Local energies of the spin-(½, 1) Ising comb with a field along x and a field along z

Each cell n ∈ ℤ has spins aₙ and bₙ of lengths ½ and 1 (ħ = 1), and

H = Σₙ [aᶻₙaᶻₙ₊₁ − 2 aᶻₙbᶻₙ − 0.5 (aˣₙ + bˣₙ) − 0.75 (aᶻₙ + bᶻₙ)].

Bound the ground-state energy per cell, e, by Barta's inequality with Jastrow functions.

Bounds are rounded outwards (lower ones down, upper ones and ⟨H⟩ up), but a fraction's decimal after ≈ is rounded to the nearest. Gaps come from the printed bounds.

No off-diagonal element in the z basis is positive. The ground state is then nonnegative, so for any ψ > 0, e is an average of the local energy Hψ/ψ per cell over configurations, and at least its minimum. For spins of length s and z component m, put ψ = φ Π √binomial(2s, s + m). A step from m to m ± 1 then contributes s ∓ m in place of a square root. A pattern lists the sites in the order a₁, b₁, a₂, … and repeats. In patterns, +, 0 and − are m = 1, 0 and −1.

For φ = 1 the local energy is −2.625 on ↑+, −0.875 on ↑0, 0.875 on ↑−, 0.125 on ↓+, −1.875 on ↑+↓0 and −2 on ↑+↓−, and a search of all patterns finds nothing lower than −2.625.

For φ = Πₙ u^(aᶻₙ) v^(bᶻₙ) w^((bᶻₙ)²), lowering aᶻₙ multiplies φ by u⁻¹; lowering bᶻₙ, by v⁻¹ w^(−2bᶻₙ + 1) (with the values before the move).

pattern | local energy | at u = 2, v = 3, w = 3/2
↑+ | −1.875 − 0.25u⁻¹ − 0.5v⁻¹w⁻¹ | −2.1111
↑0 | −0.125 − 0.25(u⁻¹ + v⁻¹w + vw) | −1.5000
↑− | 1.625 − 0.25u⁻¹ − 0.5vw⁻¹ | 0.5000
↓+ | 0.875 − 0.5v⁻¹w⁻¹ − 0.25u | 0.2639
↑+↓0 | −1.125 − 0.125(u⁻¹ + v⁻¹w + vw + u) − 0.25v⁻¹w⁻¹ | −2.1181
↑+↓− | −1.25 − 0.125(u⁻¹ + u) − 0.25(v⁻¹w⁻¹ + vw⁻¹) | −2.1181

Each piece of the local energy depends on at most three consecutive spins, so a configuration is a path through overlapping words, and the lowest is a cycle. The table shows a few, including the lowest from a search of them all, the pattern ↑+↓0, so e ≥ −305/144 ≈ −2.1181.

For φ = Πₙ u^(aᶻₙ) v^(bᶻₙ) w^(2 aᶻₙbᶻₙ) t^((bᶻₙ)²), lowering aᶻₙ multiplies φ by u⁻¹ w^(−2bᶻₙ); lowering bᶻₙ, by v⁻¹ w^(−2aᶻₙ) t^(−2bᶻₙ + 1).

pattern | local energy | at u = 3, v = 7/2, w = 3/2, t = 6/5
↑+ | −1.875 − 0.25u⁻¹w⁻² − 0.5v⁻¹w⁻¹t⁻¹ | −1.9914
↑0 | −0.125 − 0.25(u⁻¹ + v⁻¹w⁻¹t + vwt) | −1.8405
↑− | 1.625 − 0.25u⁻¹w² − 0.5vwt⁻¹ | −0.7500
↓+ | 0.875 − 0.5v⁻¹wt⁻¹ − 0.25uw² | −0.9911
↑+↓+ | −1 − 0.125(u⁻¹w⁻² + uw²) − 0.25(v⁻¹w⁻¹t⁻¹ + v⁻¹wt⁻¹) | −1.9912
↑+↓0 | −1.125 − 0.125(u⁻¹w⁻² + v⁻¹wt + vw⁻¹t + u) − 0.25v⁻¹w⁻¹t⁻¹ | −1.9725
↑+↓− | −1.25 − 0.125(u⁻¹w⁻² + uw⁻²) − 0.25(v⁻¹w⁻¹t⁻¹ + vw⁻¹t⁻¹) | −1.9610

With words of three spins, the search finds no cycle below the pattern ↑+, so e ≥ −3011/1512 ≈ −1.9914.

A matrix-product state of bond dimension 8 gives e ≤ −1.983398. Each row below optimizes one factor for every product of z components of its type. Distances count places in the order above. The factors printed above were simplified, so a row of the same type can do better. A gap is the distance to −1.983398 as a fraction of |e| ≈ 1.983398.

products | factors | e ≥ | gap | some lowest patterns | ⟨H⟩ in ψ | time
one site | 3 | −2.106 | 6.2% | ↑+, ↑+↓0, ↑+↓− | −1.814 | 0.01 s
pairs, distance ≤ 1 | 5 | −1.9845 | 0.056% | ↑+, ↑0, ↑+↓+ | −1.98294 | 0.01 s
pairs, distance ≤ 2 | 7 | −1.98415 | 0.038% | ↑+, ↑0, ↓+ | −1.98312 | 0.02 s
pairs, distance ≤ 3 | 9 | −1.98414 | 0.037% | ↑+, ↑0, ↓+ | −1.98312 | 0.03 s
pairs, distance ≤ 4 | 11 | −1.98411 | 0.036% | ↑+, ↓+, ↑+↓− | −1.98312 | 0.1 s
pairs, distance ≤ 5 | 13 | −1.98410 | 0.035% | ↑+, ↓+, ↑+↓− | not computed | 0.5 s
degree ≤ 4, distance ≤ 1 | 7 | −1.98387 | 0.024% | ↑+, ↑−, ↑+↑− | −1.98322 | 0.02 s
degree ≤ 4, distance ≤ 2 | 17 | −1.98350 | 0.0051% | ↑+, ↑−, ↓+ | −1.98339 | 0.2 s

So local energies and that state give −1.98350 ≤ e ≤ −1.983398. The lower bound comes from the optimized factors of the row “degree ≤ 4, distance ≤ 2”, by a separate certificate that is not printed. For comparison, locally translation-invariant density matrices on five spins give e ≥ −1.983400 (0.05 s). Altogether, with those density matrices, −1.983400 ≤ e ≤ −1.983398.